The order of the low levels of BeHeH⁵⁺ (line, R = 2 bohr)

Two electrons move in the continuum around fixed nuclei: Be, He and H lie on a line in that order, with spacing R, where R = 2. In atomic units Ĥ = h₁ + h₂ + 1/r₁₂, with h = −∇²/2 − 4/r_Be − 2/r_He − 1/r_H. Energies omit the nuclear repulsion, 2/2 + 8/2 + 4/4 = 6. The point group is C∞v, of whose rotations about the z axis only multiples of 45° are used to sort the states. Levels are numbered 1¹Σ⁺, 2¹Σ⁺, … in each sector. How much of their order can be proved?

Bounds are rounded outwards (lower ones down, upper ones up). Gaps come from the printed numbers.

The states of h below −1.05 are counted by the eigenvalues above 1 of its Birman–Schwinger kernel. Expanding that in 1950 Sturmians, with a bound on the rest, shows that eigenvalue number 34 is at most 0.981, so there are only 33: 11×σ + 7×π + 3×δ + φ. Gaussian orbitals |i⟩ approximate those, and 4×σ + 2×π more allow for correlation. Bounds on their residuals prove h ≥ Σ eᵢ|i⟩⟨i| − 1.05(1 − P), where P projects on all 41. These are the main ones used below, with their radius about the centre of charge, their mean inverse distance from each kind of centre (which shows where they sit) and their e:

orbital | √⟨r²⟩ | ⟨1/r_Be⟩ | ⟨1/r_He⟩ | ⟨1/r_H⟩ | e
1σ | 1.21 | 4.00 | 0.50 | 0.25 | −9.256
2σ | 1.08 | 0.60 | 1.91 | 0.46 | −4.574
1π | 1.59 | 0.99 | 0.52 | 0.27 | −3.219
3σ | 1.38 | 0.96 | 0.97 | 0.41 | −3.209
4σ | 2.2 | 1.05 | 0.38 | 0.22 | −2.941
5σ | 2.6 | 0.35 | 0.72 | 0.99 | −2.427
2π | 1.9 | 0.55 | 0.69 | 0.39 | −2.339
6σ | 2.6 | 0.48 | 0.50 | 0.54 | −1.960

Without repulsion a configuration has its bare energy, the sum of its e. A state with an electron outside P is only known to lie above −9.256 − 1.05 = −10.306, a ceiling on every bound from these orbitals. Bazley's projection restores part of the repulsion: by Cauchy–Schwarz, 1/r₁₂ is at least the operator that is (Q r₁₂ Q)⁻¹ on a set Q of configurations and 0 elsewhere, so that replacement lowers every level. Here Q holds all 1681 products, and the true Ĥ in the same space gives upper bounds (48 s). Each gap is relative to the level's distance below the one-electron ion at −9.253.

level | leading configuration (uncertified) | its bare energy | lower | upper | gap
1¹Σ⁺ | (1σ)² 98% | −9.256 − 9.256 = −18.512 | −16.386 | −16.149 | 3.4%
1³Σ⁺ | 1σ 2σ 98% | −9.256 − 4.574 = −13.830 | −13.278 | −13.269 | 0.22%
2¹Σ⁺ | 1σ 2σ 97% | −9.256 − 4.574 = −13.830 | −13.264 | −13.251 | 0.33%
2³Σ⁺ | 1σ 3σ 87% | −9.256 − 3.209 = −12.465 | −11.748 | −11.729 | 0.77%
3¹Σ⁺ | 1σ 3σ 76% | −9.256 − 3.209 = −12.465 | −11.675 | −11.631 | 1.9%
1³Π | 1σ 1π 92% | −9.256 − 3.219 = −12.475 | −11.672 | −11.650 | 0.92%
1¹Π | 1σ 1π 86% | −9.256 − 3.219 = −12.475 | −11.627 | −11.589 | 1.6%
3³Σ⁺ | 1σ 4σ 73% | −9.256 − 2.941 = −12.197 | −11.444 | −11.424 | 0.92%
4¹Σ⁺ | 1σ 4σ 46% | −9.256 − 2.941 = −12.197 | −11.387 | −11.344 | 2.1%
4³Σ⁺ | 1σ 5σ 66% | −9.256 − 2.427 = −11.683 | −11.296 | −11.273 | 1.1%
5¹Σ⁺ | 1σ 4σ 44% | −9.256 − 2.941 = −12.197 | −11.259 | −11.210 | 2.5%
2³Π | 1σ 2π 88% | −9.256 − 2.339 = −11.595 | −11.088 | −11.067 | 1.2%
2¹Π | 1σ 2π 81% | −9.256 − 2.339 = −11.595 | −11.066 | −11.032 | 1.9%
5³Σ⁺ | 1σ 6σ 92% | −9.256 − 1.960 = −11.216 | −10.813 | −10.798 | 0.97%

The same calculation puts every other level at −10.790 or above, so exactly 5·1 + 2·2 + 5·3 + 2·6 = 36 states lie lower, counting each level's spin and spatial degeneracy. The proved order is 1¹Σ⁺ < 1³Σ⁺ < 2¹Σ⁺ < 2³Σ⁺ < {3¹Σ⁺, 1³Π} < 1¹Π < 3³Σ⁺ < 4¹Σ⁺ < 4³Σ⁺ < 5¹Σ⁺ < 2³Π < 2¹Π < 5³Σ⁺, with overlapping enclosures in braces.

Separate Temple–Lehmann bounds with correlated Gaussians narrow 1¹Σ⁺ to [−16.1653526, −16.1653336], 1³Σ⁺ to [−13.2703558, −13.2702822], 2¹Σ⁺ to [−13.25236, −13.25213] and 1³Π to [−11.654611, −11.653792].

Where one configuration makes up at least half of both a triplet and a singlet of the same symmetry, the best of these enclosures test Hund's rule. The means are those of the pure configuration in each spin:

configuration | levels | ⟨r₁₂⟩ | ⟨1/r₁₂⟩ | singlet − triplet | lower level
1σ 2σ | 1³Σ⁺, 2¹Σ⁺ | 1.93, 1.92 | 0.576, 0.607 | [0.0179222, 0.0182258] | triplet
1σ 3σ | 2³Σ⁺, 3¹Σ⁺ | 1.64, 1.59 | 0.799, 0.958 | [0.054, 0.117] | triplet
1σ 1π | 1³Π, 1¹Π | 1.35, 1.28 | 0.900, 1.03 | [0.026792, 0.065611] | triplet
1σ 2π | 2³Π, 2¹Π | 2.31, 2.30 | 0.531, 0.562 | [0.001, 0.056] | triplet